Certifying the spin gap of a C₁₂H₁₂ hydrocarbon with one heptagon in the Pariser–Parr–Pople model

The molecule is C₁₂H₁₂, with the SMILES C=CC1=C(C=C)C=CC(=C)C=C1. Its 12 carbons, numbered in that order, have one π orbital each, and the 12 bonds are 1–2–3–4–5–6, 7–8–9–10, 11–12, 3–12, 4–7 and 9–11. The Hamiltonian is H = −Σ tᵢⱼhᵢⱼ + U Σ nᵢ↑nᵢ↓ + Σ Vᵢⱼ(nᵢ − 1)(nⱼ − 1), where hᵢⱼ = Σσ (c†ᵢσ cⱼσ + h.c.) hops along a bond. The hopping tᵢⱼ is 2.2 eV on 2–3, 3–12, 4–5, 4–7, 8–9 and 9–11, and 2.6 eV on the other bonds, with U = 11.26 eV. The geometry is idealized as flat, with bonds of 1.4 Å, regular rings, radial bonds from the rings and 120° angles in the chains; 1–2–3–4 and 3–4–5–6 are trans. The last sum has each pair of atoms once. At r Å apart, Vᵢⱼ is Ohno's form U/√(1 + (Ur/14.4)²) rounded to 0.01 eV, which at the shortest distances gives 7.59 eV at 1.40 Å, 5.35 eV at 2.37 Å and 5.25 eV at 2.425 Å.

For 12 π electrons in this finite lattice model, E(S) is the lowest energy with total spin S. Which spin lies lowest, and by how much?

Bounds are rounded outwards (lower ones down, upper ones up). Gaps and percentages come from the rounded numbers.

The Hückel levels are −5.352, −4.167, −3.510, −2.600, −2.065, −0.661, 0.975, 1.766, 2.600, 3.173, 4.706 and 5.135 eV, so 12 free electrons close a shell below a gap of 1.636 eV. Atom by atom, the frontier orbitals are (0.28, 0.07, −0.31, −0.31, 0.07, 0.28, 0.20, 0.32, −0.15, −0.57, 0.32, 0.20) at −0.661 eV and (0.39, −0.15, −0.39, 0.39, 0.15, −0.39, 0.15, −0.39, 0, 0, 0.39, −0.15) at 0.975 eV. The odd ring on atoms 3, 4, 7, 8, 9, 11 and 12 puts the graph outside Lieb's theorem. The table has the first four of the seven possible spins.

S | multiplets | free electrons | E(S) ≤ (Lanczos vector)
0 | 226,512 | −36.71 | −26.343
1 | 382,239 | −35.07 | −24.847
2 | 196,625 | −31.24 | −21.713
3 | 44,044 | −26.04 | −17.911

The trial states suggest Δ = E(1) − E(0) ≈ 1.496 eV, but a positive lower bound on Δ needs a lower bound on E(1) above −26.343 eV. We minimize ⟨H⟩ over moments for which ⟨A†B⟩ is a positive semidefinite matrix, and verify the dual solution in interval arithmetic. The sector enters as ⟨A†Z⟩ = 0 for Z = Σnᵢ − 12 and the total Sᶻ − S and S⁺, which annihilate a multiplet's top state. Moments are averaged over the symmetry (1↔6, 2↔5, 3↔4, 7↔12, 8↔11). Rung 0 draws A and B from 1, cᵢσ, nᵢ, nᵢ↑nᵢ↓, cᵢ↑cᵢ↓ and the spins Sᵢ, and each later rung adds a family, all together with adjoints, spin-rotated images and i ↔ j.

rung | added | moments | seconds | E(0) ≥ | E(1) ≥ | Δ ≥ | Δ ≤
0 | – | 261 and 474 | 0.8 | −36.618 | −34.975 | −8.632 | 11.771
1 | nᵢ↓cᵢ↑ on the 12 atoms | 364 and 680 | 1.0 | −30.642 | −29.528 | −3.185 | 5.795
2 | c†ᵢσ cⱼσ′ and cᵢσ cⱼσ′ on the 12 bonds | 797 and 1826 | 10 | −27.822 | −26.455 | −0.112 | 2.975
3 | Sᶻᵢcⱼ↑ + S⁻ᵢcⱼ↓ on the 12 bonds | 1144 and 2520 | 18 | −27.359 | −26.094 | 0.249 | 2.512
4 | nᵢcⱼ↑ on the 12 bonds | 1702 and 3651 | 49 | −27.045 | −25.802 | 0.541 | 2.198

Rung 3 is the first to prove Δ > 0, and the last bracket is 111% as wide as the expected gap. For the other spins, rung 2 without the condition on S⁺ gives E(S) ≥ −23.447 eV for all S ≥ 2. So the ground state is a singlet, and these bounds put every other spin at least 0.541 eV higher. The differences of each rung's two lower bounds, 1.114, 1.367, 1.265 and 1.243 eV from rung 1 on, are only estimates. At rung 2, a rotation-invariant mixture with only ⟨S²⟩ ≥ 2 has 797 moments and gives E(1) ≥ −27.609 eV, a loss of 1.154 eV. Keeping Sᶻ = 1 but dropping the condition on S⁺ gives −26.485 eV, a loss of 0.030 eV.

Some uncertified moments at rung 4, beside the symmetry-averaged trial states', are:

moment | S = 0, optimum | S = 0, trial | S = 1, optimum | S = 1, trial
⟨Sᶻ₁⟩ | 0.000 | 0.000 | 0.117 | 0.133
⟨Sᶻ₂⟩ | 0.000 | 0.000 | −0.013 | −0.033
⟨Sᶻ₃⟩ | 0.000 | 0.000 | 0.120 | 0.171
⟨Sᶻ₇⟩ | 0.000 | 0.000 | 0.032 | −0.030
⟨Sᶻ₈⟩ | 0.000 | 0.000 | 0.127 | 0.189
⟨Sᶻ₉⟩ | 0.000 | 0.000 | −0.009 | −0.064
⟨Sᶻ₁₀⟩ | 0.000 | 0.000 | 0.243 | 0.205
⟨h₁₂⟩ | 1.727 | 1.772 | 1.595 | 1.626
⟨h₂₃⟩ | 0.727 | 0.647 | 0.869 | 0.851
⟨h₃₄⟩ | 1.336 | 1.463 | 0.914 | 0.676
⟨h₃,₁₂⟩ | 0.842 | 0.703 | 1.042 | 1.121
⟨h₇₈⟩ | 1.558 | 1.664 | 1.312 | 1.312
⟨h₈₉⟩ | 0.773 | 0.640 | 0.909 | 0.784
⟨h₉,₁₀⟩ | 1.527 | 1.661 | 1.261 | 1.475
electrons per orbital at −2.065 | 1.920 | 1.919 | 1.835 | 1.871
electrons per orbital at −0.661 | 1.718 | 1.823 | 1.114 | 1.057
electrons per orbital at 0.975 | 0.228 | 0.134 | 0.759 | 0.928
electrons per orbital at 1.766 | 0.129 | 0.120 | 0.302 | 0.130